Relaxation rate of a facilitated spin chain with additive rates

In equilibrium the sites of an infinite chain independently hold 0 or 1, with probabilities 1/2 and 1/2. Site i is redrawn at a rate equal to the number of the sets {i − 1, i + 1}, {i − 1, i + 2}, {i − 1, i + 3} and {i + 1, i + 2} that hold only 1's. Bound the generator's gap Δ.

All bounds are rounded outwards (lower ones down, upper ones up). The percentage width comes from the printed bounds, as does the percentage after “at least”, which is rounded down.

Minus the generator is H = Σhᵢ, where hᵢ = g(1 − average over site i), and the rate g depends on the context, which is written with a dot for that site. A site with 111 on its right is always mobile, so that string can spread to free any site, and only constants are invariant.

On 2 free sites (in parentheses) between fixed ones, the slowest blocks of H are
0(00,01,10,11)110 (and 1 more with this spectrum): [[1,−1,0,0], [−1,2,0,−1], [0,0,3,−3], [0,−1,−3,4]]/2, characteristic polynomial x(2x³ − 10x² + 12x − 3), eigenvalues 0, 0.340, 1.32, 3.34
0(00,01,10,11)111: [[1,−1,0,0], [−1,2,0,−1], [0,0,4,−4], [0,−1,−4,5]]/2, characteristic polynomial x(4x³ − 24x² + 31x − 8), eigenvalues 0, 0.345, 1.35, 4.31
1(00,01,10,11)010: [[1,0,−1,0], [0,2,0,−2], [−1,0,2,−1], [0,−2,−1,3]]/2, characteristic polynomial x(4x³ − 16x² + 17x − 4), eigenvalues 0, 0.329, 1.26, 2.41
1(00,01,10,11)011: [[1,0,−1,0], [0,2,0,−2], [−1,0,3,−2], [0,−2,−2,4]]/2, characteristic polynomial x(2x³ − 10x² + 13x − 4), eigenvalues 0, 0.449, 1.43, 3.12
1(00,01,10,11)101: [[1,0,−1,0], [0,3,0,−3], [−1,0,3,−2], [0,−3,−2,5]]/2, characteristic polynomial x(x³ − 6x² + 9x − 3), eigenvalues 0, 0.468, 1.65, 3.88

On 3 free sites, the slowest blocks of H are
0(000,001,010,011,100,101,110,111)110: [[1,−1,0,0,0,0,0,0], [−1,2,0,−1,0,0,0,0], [0,0,3,−3,0,0,0,0], [0,−1,−3,5,0,0,0,−1], [0,0,0,0,3,−1,−2,0], [0,0,0,0,−1,5,0,−4], [0,0,0,0,−2,0,5,−3], [0,0,0,−1,0,−4,−3,8]]/2, characteristic polynomial x(16x⁷ − 256x⁶ + 1556x⁵ − 4604x⁴ + 6997x³ − 5234x² + 1637x − 150), eigenvalues 0, 0.152, 0.461, 1.32, 1.70, …
0(000,001,010,011,100,101,110,111)111: [[1,−1,0,0,0,0,0,0], [−1,2,0,−1,0,0,0,0], [0,0,4,−4,0,0,0,0], [0,−1,−4,6,0,0,0,−1], [0,0,0,0,3,−1,−2,0], [0,0,0,0,−1,5,0,−4], [0,0,0,0,−2,0,6,−4], [0,0,0,−1,0,−4,−4,9]]/2, characteristic polynomial x(8x⁷ − 144x⁶ + 976x⁵ − 3172x⁴ + 5212x³ − 4152x² + 1361x − 128), eigenvalues 0, 0.153, 0.479, 1.35, 1.81, …

Upper bounds. A test function Σₓe^(ikx)uₓ gives Δ ≤ f/S, its Dirichlet form over its variance, per site. Below, [w] is 1 where the string w occurs and 0 elsewhere. For u = [000000] at k = 0, f sums probability × rate × |change|² over one direction of each move that contributes: 00000(1→0)11 1/256 × 1/2 × 1. S is the Fourier sum of the covariances at all distances. The best few distinct bounds from each length of string, with k the best multiple of π/2 or π/3 for each u:
u | mean | covariance at distance 0, 1, … | k | S | f | Δ ≤
[0] | 1/2 | 1/4 | 0 | 1/4 | 1/4 | 1
[00] | 1/4 | 3/16, 1/16 | 0 | 5/16 | 3/32 | 3/10
[01] | 1/4 | 3/16, −1/16 | π | 5/16 | 9/32 | 9/10
[000] | 1/8 | 7/64, 3/64, 1/64 | 0 | 15/64 | 1/32 | 2/15
[001] | 1/8 | 7/64, −1/64, −1/64 | π/2 | 9/64 | 3/32 | 2/3
[0000] | 1/16 | 15/256, 7/256, 3/256, 1/256 | 0 | 37/256 | 1/128 | 2/37
[00000] | 1/32 | 31/1024, 15/1024, 7/1024, 3/1024, … | 0 | 83/1024 | 1/256 | 4/83
[000000] | 1/64 | 63/4096, 31/4096, 15/4096, 7/4096, … | 0 | 177/4096 | 1/512 | 8/177
Optimizing u on 2, 3, 7, 9 sites (2, 4, 64, 256 parameters, 0.3 s) gives Δ ≤ 0.293, 0.131, 0.0326, 0.0279 at k = 0.

Lower bounds. Let εₘ be the least nonzero level of m consecutive terms with the worst fixed boundary. Terms more than 3 apart commute, so their products are ≥ 0, and ‖h‖ ≤ 4. Squaring the block and adding its translates, as Knabe did, then gives Δ ≥ (mεₘ − 3² × 4)/(m − 3), which no length below makes positive. More flexibly, a semidefinite program makes Σᵢⱼhᵢhⱼ/(m − |i − j|) − γΣhᵢ/m + Y⊗1 − 1⊗Y ≥ 0 on the block, where Y acts on the excited states of m − 1 terms, within each class of strings that they connect. Over all translates Y cancels and only distant products are missing, so H² ≥ γH and Δ ≥ γ.
m | largest matrix | εₘ ≥ | that boundary | unknowns in Y | γ | seconds
4 | 16 | 0.0905 | 0…110 | 317 | fails (≈ −0.19) | 0.1
5 | 32 | 0.0643 | 0…110 | 1419 | fails (≈ −0.074) | 0.9
6 | 64 | 0.0505 | 0…110 | 5915 | 0.00135 | 33
7 | 128 | 0.0421 | 0…110 | – | not run | 0.09
8 | 256 | 0.0366 | 0…110 | – | not run | 0.4

What mattered at m = 6. Each version of that inequality is limited by a worst block state (uncertified), whose products at distance 0, 1, … add up to about the best γ, in units of its energy. With Y = 0 it has 25, 22, 28, 14, 6, 5% of its energy on successive terms, whereas Y forces equal shares.
version | % of its energy in the leading contexts | products by distance | γ
Y = 0 | 0·111: 53, 0·110: 23, 1·001: 7, 1·011: 6, the rest: 11 | 1.240, −0.479, −1.036, −0.078, 0.014, 0.009 | none
no products beyond distance 3 | 0·111: 44, 0·110: 31, 1·001: 14, 1·011: 3, the rest: 8 | 1.116, −0.481, −0.507, −0.198 | none
full | 0·111: 55, 0·110: 32, 1·001: 6, 1·011: 2, the rest: 5 | 1.0734, −0.5738, −0.4776, −0.0421, 0.0065, 0.0150 | 0.00135

So 0.00135 ≤ Δ ≤ 0.0279, a width of 95% of the upper bound. The level ε₈ exceeds Δ by at least 31%.